²⁸Si in the d5/2–s1/2–d3/2 shell model with a contact force, spin 0

²⁸Si is modelled as six protons and six neutrons outside an inert ¹⁶O core, in the finite basis of the orbits 0d5/2, 1s1/2 and 0d3/2 at ε = 0, 0.9 and 5.1 MeV. They interact only through the contact force −C b³ δ(r₁ − r₂), for oscillator orbitals of length b, with C = 70 MeV for pairs of isospin 0 and 50 MeV for isospin 1. Bound E, the lowest of the 3,372 levels with spin I = 0.

Bounds are rounded outwards (lower ones down, upper ones up). Gaps come from the printed numbers, and each set of other percentages is rounded to sum to 100%, counting any unlisted rest.

Diagonal elements of the interaction V, in MeV:
d5/2–d5/2, J = 0…5: −2.50, −1.90, −0.57, −1.07, −0.24, −1.67
d5/2–s1/2, J = 2, 3: −0.56, −1.39 (T = 0) and −0.60, 0 (T = 1)
d5/2–d3/2, J = 1…4: −4.20, −1.67, −0.87, −1.67 (T = 0) and 0, −0.29, 0, −0.95 (T = 1)
s1/2–s1/2, J = 0, 1: −2.03, −2.85
s1/2–d3/2, J = 1, 2: −1.39, −0.83 (T = 0) and 0, −0.40 (T = 1)
d3/2–d3/2, J = 0…3: −1.67, −1.40, −0.33, −1.40
Between J = 0 pairs in d5/2, s1/2, d3/2, V ≈ [−2.50, −0.86, −2.04; −0.86, −2.03, −0.70; −2.04, −0.70, −1.67].

Average over all determinants of protons (d5/2)⁶, neutrons (d5/2)⁶. Pair counts times means of the unrounded V, isospin 0 then 1, are 21·(−1.500) + 45·(−0.500) for d5/2–d5/2. With Σε = 0, this centroid, taken without regard to spin, is −54.00.

H is the sum over 66 pairs of V + (ε₁ + ε₂)/11, whose lowest eigenvalues, with their (J, T), are at least −6.166 (1, 0), −4.337 (0, 1), −2.449 (3, 0), −2.169 (2, 0) and −2.010 (1, 0). So E ≥ 66·(−6.166) ≥ −406.96. By Yang's bound one pair state holds at most 12·14/(2·24) = 7/2 pairs, so filling the multiplets gives E ≥ (21/2)·(−6.166) + (21/2)·(−4.337) + (49/2)·(−2.449) + (35/2)·(−2.169) + 3·(−2.010) ≥ −214.27.

Minimizing ⟨H⟩ over two-body density matrices that obey necessary conditions gives a lower bound. Coupled to good angular momentum, the matrix has 63 entries, with ⟨I²⟩ = 0. D, Q and G require ⟨O†O⟩ ≥ 0 for O = aa, a†a† and a†a, and T1 and T2 require ⟨O†O + OO†⟩ ≥ 0 for a†a†a† and a†a†a, in blocks labelled by the rank and isospin of O. Where a row's optimum clearly violates a block not yet imposed, one is named.
conditions | blocks, largest size | E ≥ | gap | violated eigenvalue | time
D | 10, 5 | −305.95 | 3729% | G(0, 1): −9.1 | 30 ms
DQ | 20, 5 | −279.90 | 3333% | G(0, 1): −5.0 | 50 ms
DG | 22, 8 | −67.81 | 110% | Q(3, 0): −0.12 | 0.1 s
DQG | 32, 8 | −67.14 | 99.7% | T2(3/2, 1/2): −0.20 | 0.1 s
+T1 | 45, 22 | −65.55 | 76% | T2(5/2, 1/2): −0.13 | 0.3 s
+T2 | 60, 66 | −61.92 | 20% | – | 1 s
From above, diagonalization (93,710 states, 9 s) gives −60.58. So −61.92 ≤ E ≤ −60.58 MeV, with the lower bound from the +T2 row, whose own certificate isn't printed. Gaps to that upper bound are shares of 6.58 MeV, the trial state's gain below the centroid.

In the trial state, the DQG certificate's squares make up its gap of 6.56 MeV (G 79%, Q 17%, D 4%). Of its 12 G blocks, these matter most. Listed, from unrounded values, are the lowest eigenvalue at the DQ optimum, the MeV lost if the block is dropped, its squares' value in the trial state, and the main transitions in its leading square (where that is well determined).
block | eigenvalue | loss | value | transitions
(0, 1) | −5.00 | 22 | 0.25 | 50% d5/2→d5/2, 41% d3/2→d3/2, 9% s1/2→s1/2
(1, 0) | −1.93 | 12 | 0.11 | –
(1, 1) | −2.03 | 10 | 1.48 | 47% d3/2→d5/2, 23% d5/2→d5/2, 13% s1/2→s1/2
(3, 0) | −2.44 | 4.3 | 0.43 | 43% d3/2→d5/2, 30% d5/2→d5/2, 19% d3/2→d3/2
(2, 1) | −3.62 | 3.9 | 1.28 | 34% d3/2→d5/2, 19% d5/2→d5/2, 17% d3/2→s1/2
(2, 0) | −3.62 | 2.0 | 0.52 | 40% d3/2→s1/2, 29% s1/2→d5/2, 22% d5/2→s1/2
(3, 1) | −1.91 | 0.77 | 1.08 | 29% d5/2→d5/2, 25% d3/2→d5/2, 22% s1/2→d5/2

The orbits' occupations (uncertified), and the number of pairs in the fullest J = 0 isotriplet:
optimum | d5/2 | s1/2 | d3/2 | pairs
DQ | 6.00 | 2.00 | 4.00 | <0.001
DQG | 7.62 | 2.36 | 2.03 | 2.62
+T1 | 7.86 | 2.35 | 1.79 | 2.59
+T2 | 8.00 | 2.66 | 1.34 | 2.47
diagonalization | 8.02 | 2.71 | 1.27 | 3.08

With ⟨H⟩ ≤ −60.58 added, the last rung proves that the lowest state has, on average, 6.48 to 10.16 nucleons in d5/2, 0.74 to 3.86 in s1/2 and 0.40 to 2.53 in d3/2. So d5/2 holds at least 1.84 fewer than the 12 of simple filling.